Order of two Bloch levels at M in a tetragonal lattice with space group P4₂

A particle in the infinite continuum has H = −∇² + V, with

V = 0.5 C₁ − 0.6 C₂ + 0.3 C₃
C₁ = cos x cos z − cos y cos z
C₂ = sin x sin y sin z
C₃ = cos(2x + y) + cos(x − 2y)

The coordinates are the phases bᵢ·r of the cell's reciprocal basis, so ∇² = ∂x² + ∂y² + 0.75∂z², with energies in units of ħ²b₁²/2m. Reciprocal vectors G = (h, j, l) have integer entries, and |G|² = h² + j² + 0.75l².

At Bloch vector k = (1/2, 1/2, 0), sector A is even under (x, y, z) → (−y, x, z + π). Sector B is odd under (−y, x, z + π). Bound their lowest levels, E_A and E_B, and Δ = E_B − E_A.

Bounds are rounded outwards (lower ones down, upper ones up), and each term in a sum's upper bound is rounded up. Percentages and bounds on Δ come from the printed numbers.

Term by term V ≥ −(0.5×2 + 0.6×1 + 0.3×2) = −2.2, and subdividing the cell proves V ≥ v = −1.3.

Sector A has symmetrized waves of kinetic energy 0.5, 1.25, 1.25, …, of which eleven are needed.

function | kinetic energy t | mean square
f₁ = cos(x/2) cos(y/2) | 0.5 | 1/4
f₂ = sin(x/2) sin(y/2) sin z | 1.25 | 1/8
f₃ = cos(3x/2 + y/2) + cos(x/2 − 3y/2) | 2.5 | 1
f₄ = cos(3x/2 + y/2) cos z − cos(x/2 − 3y/2) cos z | 3.25 | 1/2
f₅ = cos(3x/2 + y/2) sin z − cos(x/2 − 3y/2) sin z | 3.25 | 1/2
f₆ = cos(3x/2 − y/2) cos z − cos(x/2 + 3y/2) cos z | 3.25 | 1/2
f₇ = cos(3x/2 − y/2) sin z − cos(x/2 + 3y/2) sin z | 3.25 | 1/2
f₈ = cos(3x/2) cos(3y/2) | 4.5 | 1/4
f₉ = sin(3x/2) sin(3y/2) sin z | 5.25 | 1/8
f₁₀ = cos(5x/2 + y/2) + cos(x/2 − 5y/2) | 6.5 | 1
f₁₁ = cos(5x/2 + 3y/2) + cos(3x/2 − 5y/2) | 8.5 | 1

C₁f₁ = (1/4) f₄ + (1/4) f₆
C₂f₁ = (1/4) f₂ − (1/8) f₅ + (1/8) f₇ + (1/4) f₉
C₃f₁ = (1/4) f₃ + (1/2) f₈ + (1/4) f₁₀ + (1/4) f₁₁
Vf₁ = −0.15 f₂ + 0.075 f₃ + 0.125 f₄ + 0.075 f₅ + 0.125 f₆ − 0.075 f₇ + 0.15 f₈ − 0.15 f₉ + 0.075 f₁₀ + 0.075 f₁₁

So f₁ has energy θ = 0.5, and squared couplings (after normalization) w₂ = 0.15²/2 = 0.01125, w₃ = 0.075²×4 = 0.0225, w₄ = 0.125²×2 = 0.03125, w₅ = 0.075²×2 = 0.01125, w₆ = 0.125²×2 = 0.03125, w₇ = 0.075²×2 = 0.01125, w₈ = 0.15² = 0.0225, w₉ = 0.15²/2 = 0.01125, w₁₀ = 0.075²×4 = 0.0225 and w₁₁ = 0.075²×4 = 0.0225. W = V − v is nonnegative with mean 1.3 in f₁, so Cauchy–Schwarz gives W ≥ |Wf₁⟩⟨Wf₁|/⟨f₁, Wf₁⟩ (Aronszajn). This rank-one term lifts the lowest level of −∇² + v from −0.8 to at least E, for any E between that and the next level, −0.05, at which Σ w/(t + v − E) ≤ 1.3²/(E + 0.8) − 1.3. At E = −0.07 the left side is 0.01125/0.02 + 0.0225/1.27 + 0.085/2.02 + 0.0225/3.27 + 0.01125/4.02 + 0.0225/5.27 + 0.0225/7.27 ≤ 0.563 + 0.018 + 0.043 + 0.007 + 0.003 + 0.005 + 0.004 = 0.643 and the right is at least 1.015, so E_A ≥ −0.07. V averages 0 in f₂, so f₁ + u f₂ has energy (0.5 − 0.15 u + 0.625 u²)/(1 + 0.5 u²), and u = 0.2 gives E_A ≤ 0.49.

Sector B starts at t = 0.5, 1.25, 1.25, …, of which eleven are needed.

function | t | mean square
g₁ = sin(x/2) sin(y/2) | 0.5 | 1/4
g₂ = cos(x/2) cos(y/2) sin z | 1.25 | 1/8
g₃ = cos(3x/2 + y/2) − cos(x/2 − 3y/2) | 2.5 | 1
g₄ = cos(3x/2 + y/2) cos z + cos(x/2 − 3y/2) cos z | 3.25 | 1/2
g₅ = cos(3x/2 + y/2) sin z + cos(x/2 − 3y/2) sin z | 3.25 | 1/2
g₆ = cos(3x/2 − y/2) cos z + cos(x/2 + 3y/2) cos z | 3.25 | 1/2
g₇ = cos(3x/2 − y/2) sin z + cos(x/2 + 3y/2) sin z | 3.25 | 1/2
g₈ = sin(3x/2) sin(3y/2) | 4.5 | 1/4
g₉ = cos(3x/2) cos(3y/2) sin z | 5.25 | 1/8
g₁₀ = cos(5x/2 + y/2) − cos(x/2 − 5y/2) | 6.5 | 1
g₁₁ = cos(5x/2 + 3y/2) − cos(3x/2 − 5y/2) | 8.5 | 1

C₁g₁ = −(1/4) g₄ + (1/4) g₆
C₂g₁ = (1/4) g₂ − (1/8) g₅ − (1/8) g₇ + (1/4) g₉
C₃g₁ = −(1/4) g₃ − (1/2) g₈ + (1/4) g₁₀ − (1/4) g₁₁
Vg₁ = −0.15 g₂ − 0.075 g₃ − 0.125 g₄ + 0.075 g₅ + 0.125 g₆ + 0.075 g₇ − 0.15 g₈ − 0.15 g₉ + 0.075 g₁₀ − 0.075 g₁₁

Here θ = 0.5, and w₂ = 0.15²/2 = 0.01125, w₃ = 0.075²×4 = 0.0225, w₄ = 0.125²×2 = 0.03125, w₅ = 0.075²×2 = 0.01125, w₆ = 0.125²×2 = 0.03125, w₇ = 0.075²×2 = 0.01125, w₈ = 0.15² = 0.0225, w₉ = 0.15²/2 = 0.01125, w₁₀ = 0.075²×4 = 0.0225 and w₁₁ = 0.075²×4 = 0.0225. Now W has mean 1.3, and E = −0.07 lies between −0.8 and −0.05. The sum is 0.01125/0.02 + 0.0225/1.27 + 0.085/2.02 + 0.0225/3.27 + 0.01125/4.02 + 0.0225/5.27 + 0.0225/7.27 ≤ 0.563 + 0.018 + 0.043 + 0.007 + 0.003 + 0.005 + 0.004 = 0.643, against 1.3²/0.73 − 1.3 ≥ 1.015, so E_B ≥ −0.07. V averages 0 in g₂, so g₁ + u g₂ has energy (0.5 − 0.15 u + 0.625 u²)/(1 + 0.5 u²), and u = 0.2 gives E_B ≤ 0.49.

So far −0.56 ≤ Δ ≤ 0.56, which leaves the order open. Now let P project on a sector's n functions of least kinetic energy, listed above or not. Ritz's upper bound ignores the rest. Schur's lower bound keeps the couplings to them, but lowers V to −1.3 among them. Aronszajn's lowers W = V + 1.3 ≥ 0 to WP(PWP)⁻¹PW, and also bounds the second level, which Temple's inequality needs.

sector | n | Ritz (upper) | Schur | Aronszajn | Temple | (upper − best lower)/splitting | time
A | 1 | 0.50 | −0.08 | −0.07 | no bound | 5312% | 5 ms
A | 3 | 0.486 | 0.379 | 0.389 | 0.117 | 904% | 4 ms
A | 9 | 0.439 | 0.416 | 0.417 | 0.318 | 205% | 5 ms
A | 20 | 0.4254 | 0.4215 | 0.4216 | 0.3906 | 35% | 6 ms
A | 44 | 0.42227 | 0.42213 | 0.42213 | 0.42019 | 1.3% | 11 ms
A | 107 | 0.4221472 | 0.4221459 | 0.4221459 | 0.4221132 | 0.012% | 29 ms
A | 240 | 0.42214600 | 0.42214599 | 0.42214599 | 0.42214591 | 9.3×10⁻⁵% | 0.1 s
B | 1 | 0.50 | −0.08 | −0.07 | no bound | 5312% | 5 ms
B | 3 | 0.486 | 0.383 | 0.392 | 0.119 | 876% | 5 ms
B | 9 | 0.447 | 0.428 | 0.428 | 0.331 | 177% | 5 ms
B | 20 | 0.4363 | 0.4322 | 0.4322 | 0.3980 | 38% | 7 ms
B | 44 | 0.432954 | 0.432865 | 0.432866 | 0.431464 | 0.82% | 11 ms
B | 107 | 0.4328768 | 0.4328755 | 0.4328755 | 0.4328377 | 0.012% | 35 ms
B | 240 | 0.43287558 | 0.43287557 | 0.43287557 | 0.43287550 | 9.3×10⁻⁵% | 0.1 s

Hence 0.01072957 ≤ Δ ≤ 0.01072959, and A is lower. Among all the levels at this k (uncertified), E_A is band 3 and E_B is band 4.

First-order perturbation theory gives Δ = 0, missing the splitting. Second order gives 0.5 − 0.01125/0.75 − 0.0225/2 − 0.085/2.75 − 0.0225/4 − 0.01125/4.75 − 0.0225/6 − 0.0225/8 ≈ 0.4283 for A, which is provably too high, by about 57% of |Δ|. For B it gives 0.5 − 0.01125/0.75 − 0.0225/2 − 0.085/2.75 − 0.0225/4 − 0.01125/4.75 − 0.0225/6 − 0.0225/8 ≈ 0.4283, which is provably too low, by about 43% of |Δ|.

Against E_B ≈ 0.43288, at n = 9 the Ritz value, 0.44693, is 0.01405 too high and the Schur bound, 0.42815, is 0.00473 too low. The omitted part of the state has mean kinetic energy 5.7 and mean potential −0.02 (uncertified), where the bound assumes −1.3. Giving every omitted function the least of their kinetic energies, 3.5, makes the Schur bound 0.40233, which multiplies its error by 6.5. Using the floor −2.2 instead makes the Schur bound 0.42205, which multiplies its error by 2.3.